Six strictly correlated electrons in a row of four model atoms

On a continuous line, the density ρ is a sum of normalized peaks, with weights 1 for exp(−2|x|), 1 for exp(−2|x − 4|), 2 for exp(−1.5|x − 6|) and 2 for exp(−2|x − 9|). Pairs at distance d repel with w = exp(−d/2). V is the least mean repulsion of any plan, a joint distribution of the six positions with density ρ.

Bounds on the repulsion are rounded outwards (lower ones down, upper ones up). Gaps come from the printed numbers.

Let N(x) be the mean number to the left of x. For falling, convex w, Seidl's plan is optimal (Colombo, De Pascale and Di Marino): draw t uniformly from (0, 1), and put the electrons where N(x) = t, t + 1, t + 2, t + 3, t + 4 and t + 5. It keeps the count in every interval as steady as whole numbers allow. Here the electrons' territories meet at x = 1.94, 4.66, 6.00, 7.72 and 9.01.

To bound its energy, cut t into K equal slices. Since w is convex, a pair's mean repulsion in a slice is at least w at its mean distance (Jensen), and at most the chord of w there, drawn across all distances that the positions' ranges allow (w at the least, if they are unbounded). For K = 5, with the chords from unrounded positions:
t | ranges of the positions | mean positions | repulsion ≥ | ≤
0 to 0.2 | −∞ to −0.46, 1.94 to 3.48, 4.66 to 5.09, 6.00 to 6.15, 7.72 to 8.27, 9.01 to 9.12 | −0.959, 3.015, 4.877, 6.075, 8.025, 9.059 | 3.058 | 3.361
0.2 to 0.4 | −0.46 to −0.11, 3.48 to 3.84, 5.09 to 5.43, 6.15 to 6.34, 8.27 to 8.57, 9.12 to 9.26 | −0.265, 3.680, 5.272, 6.242, 8.433, 9.186 | 3.360 | 3.393
0.4 to 0.6 | −0.11 to 0.11, 3.84 to 4.05, 5.43 to 5.68, 6.34 to 6.60, 8.57 to 8.76, 9.26 to 9.47 | 0.000, 3.948, 5.562, 6.463, 8.668, 9.357 | 3.429 | 3.452
0.6 to 0.8 | 0.11 to 0.46, 4.05 to 4.29, 5.68 to 5.86, 6.60 to 7.02, 8.76 to 8.90, 9.47 to 9.81 | 0.264, 4.164, 5.772, 6.790, 8.830, 9.619 | 3.387 | 3.420
0.8 to 1 | 0.46 to 1.94, 4.29 to 4.66, 5.86 to 6.00, 7.02 to 7.72, 8.90 to 9.01, 9.81 to ∞ | 0.91, 4.47, 5.93, 7.35, 8.95, 10.32 | 3.199 | 3.622

Averaging over the slices, with the last upper bound standing for V in gap/V:
K | V ≥ | V ≤ | gap/V | time
1 | 3.27 | 5.96 | 82% | 0.03 s
2 | 3.27 | 3.94 | 20% | 0.04 s
5 | 3.2866 | 3.4496 | 4.9% | 0.09 s
20 | 3.2939 | 3.3144 | 0.62% | 0.2 s
100 | 3.29527 | 3.29742 | 0.065% | 1 s
500 | 3.295446 | 3.295708 | 0.0079% | 5 s

The dual certificate is the Kantorovich potential u, whose slope at x is the leftward force from the other electrons when one is at x. With u(−∞) = 0, uncertified and from unrounded positions:
x | ρ | N(x) | the others | u′ | u
−1 | 0.14 | 0.068 | 2.9, 4.8, 6.1, 7.9, 9.0 | 0.12 | 0.31
0 | 1.0 | 0.500 | 4.0, 5.6, 6.5, 8.7, 9.4 | 0.13 | 0.44
1 | 0.14 | 0.934 | 4.5, 6.0, 7.5, 9.0, 10.4 | 0.16 | 0.58
2 | 0.040 | 1.002 | −2.7, 4.7, 6.0, 7.7, 9.0 | 0.19 | 0.78
3 | 0.15 | 1.078 | −0.9, 4.8, 6.1, 8.0, 9.0 | 0.30 | 1.02
4 | 1.1 | 1.550 | 0.1, 5.6, 6.5, 8.7, 9.4 | 0.37 | 1.37
5 | 0.47 | 2.156 | −0.6, 3.4, 6.1, 8.2, 9.1 | 0.20 | 1.68
6 | 1.5 | 2.993 | 1.8, 4.6, 7.7, 9.0, 11.5 | 0.04 | 1.90
7 | 0.37 | 3.794 | 0.4, 4.3, 5.9, 8.9, 9.8 | −0.11 | 1.74
8 | 0.35 | 4.085 | −0.9, 3.0, 4.8, 6.1, 9.1 | −0.05 | 1.69
9 | 2.0 | 4.989 | 1.7, 4.6, 6.0, 7.7, 11.3 | −0.28 | 1.68
10 | 0.27 | 5.862 | 0.6, 4.4, 5.9, 7.2, 8.9 | −0.52 | 1.12
11 | 0.037 | 5.981 | 1.5, 4.6, 6.0, 7.6, 9.0 | −0.34 | 0.70

Moving the peaks, with their shapes fixed (K = 200):
centres | V ≥ | V ≤
0, 2, 3, 4.5 | 5.7702 | 5.7717
0, 3, 4.5, 6.75 | 4.2759 | 4.2770
0, 6, 9, 13.5 | 2.20572 | 2.20645
0, 8, 12, 18 | 1.69390 | 1.69463